Weighted cluster bounds for the Hubbard model on the square lattice of staggered dimers at n = 5/8

Spin-½ electrons move on an infinite two-dimensional lattice with sites A and B in each cell. Each cell's bonds, with the far end's cell offset in brackets, are of three types:
  α (dimers): A–B, with t = 1
  β (between dimers): B–A(1,0), B–A(0,1), with t = 0.8
  γ (between dimers): B–A(1,1), with t = 0.8
Each site has four bonds.

  H = −Σ_bonds t T_ij + Σ_sites U d_i,

with T_ij = Σ_σ (c†_iσ c_jσ + h.c.), n_i = n_i↑ + n_i↓ and d_i = n_i↑ n_i↓. Here U = 8. There are n = 5/8 electrons per site, or 5/4 per cell, and e is the ground-state energy per site. How well do clusters of 2 to 8 sites, and stars, bound e from below?

Bounds are rounded outwards (lower ones down, upper ones up), and levels are rounded down unless marked “about”. Unless stated otherwise, gaps and percentages come from the printed numbers.

Single bonds. Sharing each site's terms equally among its bonds writes H − μ Σ n_i, with μ = −0.5, as a sum of two-site operators h.
  α, 1 per cell: h = −T_12 + 2(d_1 + d_2) + 0.125(n_1 + n_2). With N = 0 to 4 electrons the lowest levels are 0, −0.875, 1.25 − √5 ≥ −0.9861, 1.375 and 4.5.
  β, 2 per cell: h = −0.8 T_12 + 2(d_1 + d_2) + 0.125(n_1 + n_2). The levels are 0, −0.675, 1.25 − 0.2√89 ≥ −0.6368, 1.575 and 4.5.
  γ, 1 per cell: the same h as β.
A cell has ⟨Σ n_i⟩ = 1.25, so e ≥ [−0.9861 + 2 × (−0.675) − 0.675 − 0.5 × 1.25]/2 ≥ −1.8181.

Stars. Give each site its own terms, with μ = 0.5, and half of each of its bonds. Its neighbours then enter through a single orbital 2, with hopping ½√(Σt²).
  Σt² = 1² + 3 × 0.8², so h = −√0.73 T_12 + 8 d_1 − 0.5 n_1, with lowest levels 0, −0.25 − 0.05√317 ≥ −1.1403, −1.5889, −0.5962 and 7 for N = 0 to 4.
So e ≥ [2 × (−1.5889) + 0.5 × 1.25]/2 = −1.2764.

Upper bounds come from trial states. Uncorrelated sites, filled at random so as to minimize just the on-site terms, have energy 0. A Hartree–Fock state in a doubled cell (local spins up to 0.28, hardly any net spin) gives e ≤ −0.6910. Separate strips holding 7/8 of the bonds, in matrix-product states of bond dimension 120, give e ≤ −0.7956. A gap is the distance from a lower bound to −0.7956, relative to the energy 0.7956 gained over the uncorrelated sites.

Anderson's clusters. Averaging a ground state over the lattice's symmetries keeps its energy and gives equivalent terms equal means. All sites are equivalent. So if a cluster operator h has the same total coefficient, for each type of term, as one cell of H − μ Σ n_i, then 2e − 1.25μ = ⟨h⟩, which is at least the lowest level λ of h over all sectors of particle number and Sᶻ. Each bound has its own best μ, and a cluster's means refer to a mixture of the lowest states of h with the right density. Several clusters (I, II, …) may share h, and then their λ add. In equal sharing, each of them counts once for every symmetric copy that it has per cell. The table gives the lower bound on e when each total is shared equally, and when the shares are optimized. Sites are named by position, so B10 is site B of cell (1,0).
row | sites | shape | bonds | largest sector | equal weights | optimized | gap | seconds
(a) | A00 B00 A01; A00 B00 A11 | path; path | 1α 1β; 1α 1γ | 9 | −1.7704 | −1.6636 | 109% | 0.1
(b) | B00 A01 B01 A11 | 4-ring | 1α 2β 1γ | 36 | −1.2972 | −1.2955 | 63% | <0.1
(c) | A00 B00 A01 A11 | star | 1α 1β 1γ | 36 | −1.5411 | −1.4325 | 80% | 0.1
(d) | A00 B00 A01 B01 A11 | 4-ring, one dangling site | 2α 2β 1γ | 100 | −1.3156 | −1.2523 | 57% | 0.2
(e) | A00 B00 A01 A10 A11 | star | 1α 2β 1γ | 100 | −1.2982 | −1.1999 | 51% | 0.2
(f) | B00 A01 B01 A10 B10 A11 | two 4-rings | 2α 4β 1γ | 400 | −1.2501 | −1.2405 | 56% | 0.3
(g) | A00 B00 A01 B01 A10 A11 | 4-ring, two dangling sites | 2α 3β 1γ | 400 | −1.2657 | −1.1764 | 48% | 0.7
(h) | A00 B00 A01 B01 A10 B10 A11 | two 4-rings, one dangling site | 3α 4β 1γ | 1225 | −1.1798 | −1.1096 | 39% | 2
(i) | B00 A01 B01 A02 B02 A11 B11 A12 | three 4-rings | 3α 5β 2γ | 4900 | −1.1661 | −1.0921 | 37% | 26
(j) | A00 B00 A01 B01 A10 B10 A11 B11 | two 4-rings, two dangling sites | 4α 4β 1γ | 4900 | −1.1543 | −1.0737 | 35% | 3
With equal weights (d) and (e) each lose to some smaller cluster. Optimized, (h) with 7 sites beats every equal-weight row. At equal size, optimized (e) beats (d), (g) beats (f) and (j) beats (i) despite having fewer bonds.

Number the sites as listed, from 1. Row (a) has bonds α 12, β 23 in I and α 12, γ 23 in II. Its optimized weights, at μ = −1.39, round to
  h on I = −0.67 T_12 − 1.6 T_23 + 0.71 d_1 + 6.26 d_2 + 3.69 d_3 + 0.48 n_1 + 0.73 n_2 + 0.64 n_3.
  h on II = −0.33 T_12 − 0.8 T_23 + 0.36 d_1 + 3.13 d_2 + 1.85 d_3 + 0.24 n_1 + 0.37 n_2 + 0.32 n_3.
With 0, 1, 2, … electrons the lowest levels are about 0.00, −1.064, −1.066, −0.12, 1.32, 6.56, 14.36 on I; 0.00, −0.527, −0.524, −0.05, 0.67, 3.30, 7.20 on II. The proved minima give e ≥ [−1.0660 − 0.5273 − 1.39 × 1.25]/2 = −1.6654. A separate certificate, not shown, has less rounded coefficients, and its own minima over all particle numbers give −1.6636.

Row (e) has bonds α 12, β 23 24, γ 25. Its optimized weights, at μ = 0.39, round to
  h = −T_12 − 1.6(T_23 + T_24)/2 − 0.8 T_25 + 2.27 d_1 + 9.75 d_2 + 2.65(d_3 + d_4)/2 + 1.33 d_5 − 0.17 n_1 − 0.27 n_2 − 0.23(n_3 + n_4)/2 − 0.11 n_5.
The levels are about 0.00, −1.91, −2.885, −2.887, −2.889, −2.58, −1.45, −0.30, 1.29, 4.61, 14.44. The proved minimum gives e ≥ [−2.8893 + 0.39 × 1.25]/2 = −1.2009. A separate certificate with less rounded coefficients gives −1.1999.

Row (g) has bonds α 12 34, β 23 25 46, γ 26. Its optimized weights, at μ = 0.29, round to
  h = −0.72 T_12 − 0.28 T_34 − 0.8 T_23 − 0.57 T_25 − 0.23 T_46 − 0.8 T_26 + 1.45 d_1 + 8.18 d_2 + 2.04 d_3 + 1.43 d_4 + 0.91 d_5 + 1.99 d_6 + 0.04 n_1 − 0.2 n_2 − 0.2 n_3 − 0.04 n_4 + 0.05 n_5 − 0.23 n_6.
The levels are about 0.00, −1.65, −2.57, −2.713, −2.716, −2.53, −2.17, −1.16, 0.19, 1.77, 3.47, 6.54, 14.84. The proved minimum gives e ≥ [−2.7160 + 0.29 × 1.25]/2 ≥ −1.1768. A separate certificate with less rounded coefficients gives −1.1764.

Row (j) has bonds α 12 34 56 78, β 23 25 47 67, γ 27. In its certificate, at μ = 0.27, h is the sum over rows of the coefficient times the average of the operators.
operators | equal share | mean at equal shares (uncertified) | optimized coefficient, rounded
T_ij on α bonds, total −1:
  T_12, T_78 | 1/2 | 0.63 | −0.54
  T_34, T_56 | 1/2 | 0.70 | −0.46
d_i, total 16:
  d_1, d_8 | 1/4 | 0.003 | 0.73
  d_2, d_7 | 1/4 | 0.06 | 9.98
  d_3, d_4, d_5, d_6 | 1/2 | 0.01 | 5.29
n_i, total −0.54:
  n_1, n_8 | 1/4 | 0.76 | 0.07
  n_2, n_7 | 1/4 | 0.67 | −0.38
  n_3, n_4, n_5, n_6 | 1/2 | 0.53 | −0.23
The terms that leave no choice add −1.6(T_23 + T_25 + T_47 + T_67)/4 − 0.8 T_27.
The levels are about 0.00, −1.35, −2.17, −2.39, −2.468, −2.486, −2.469, −2.27, −2.03, −1.52, −0.95, 0.23, 1.59, 3.04, 4.63, 9.23, 14.92. The proved minimum gives e ≥ [−2.4859 + 0.27 × 1.25]/2 = −1.0742. A separate certificate with less rounded coefficients gives −1.0737. Equal weights let ⟨n_1⟩ exceed ⟨n_3⟩ by 0.23, and the optimum brings both to about 0.63.

Reweighting (j) gains 0.0806, or 22% of its gap at equal weights. By the unrounded bounds of separate runs, reweighting only d_i gives 80% of that gain, only n_i gives 18% and only T_ij gives 1%. Reweighting all but d_i gives 19%, all but n_i gives 86% and all but T_ij gives 97%.

The gap 0.2781 of (j) splits among the terms of H by the difference of their uncertified means:
term | coefficient per site | mean in the bound | in the best trial state | part of the gap
T_ij on α bonds | −0.5 | 0.7138 | 0.7074 | 0.003
T_ij on β bonds | −0.8 | 0.7310 | 0.4403 | 0.233
T_ij on γ bonds | −0.4 | 0.7192 | 0.5188 | 0.080
d_i | 8 | 0.0195 | 0.0147 | −0.038

Result: −1.0737 ≤ e ≤ −0.7956, a gap of 35%. The lower bound comes from the separate certificate for row (j). The best mean-field energy found, −0.6910, is too high by 0.1046 to 0.3827.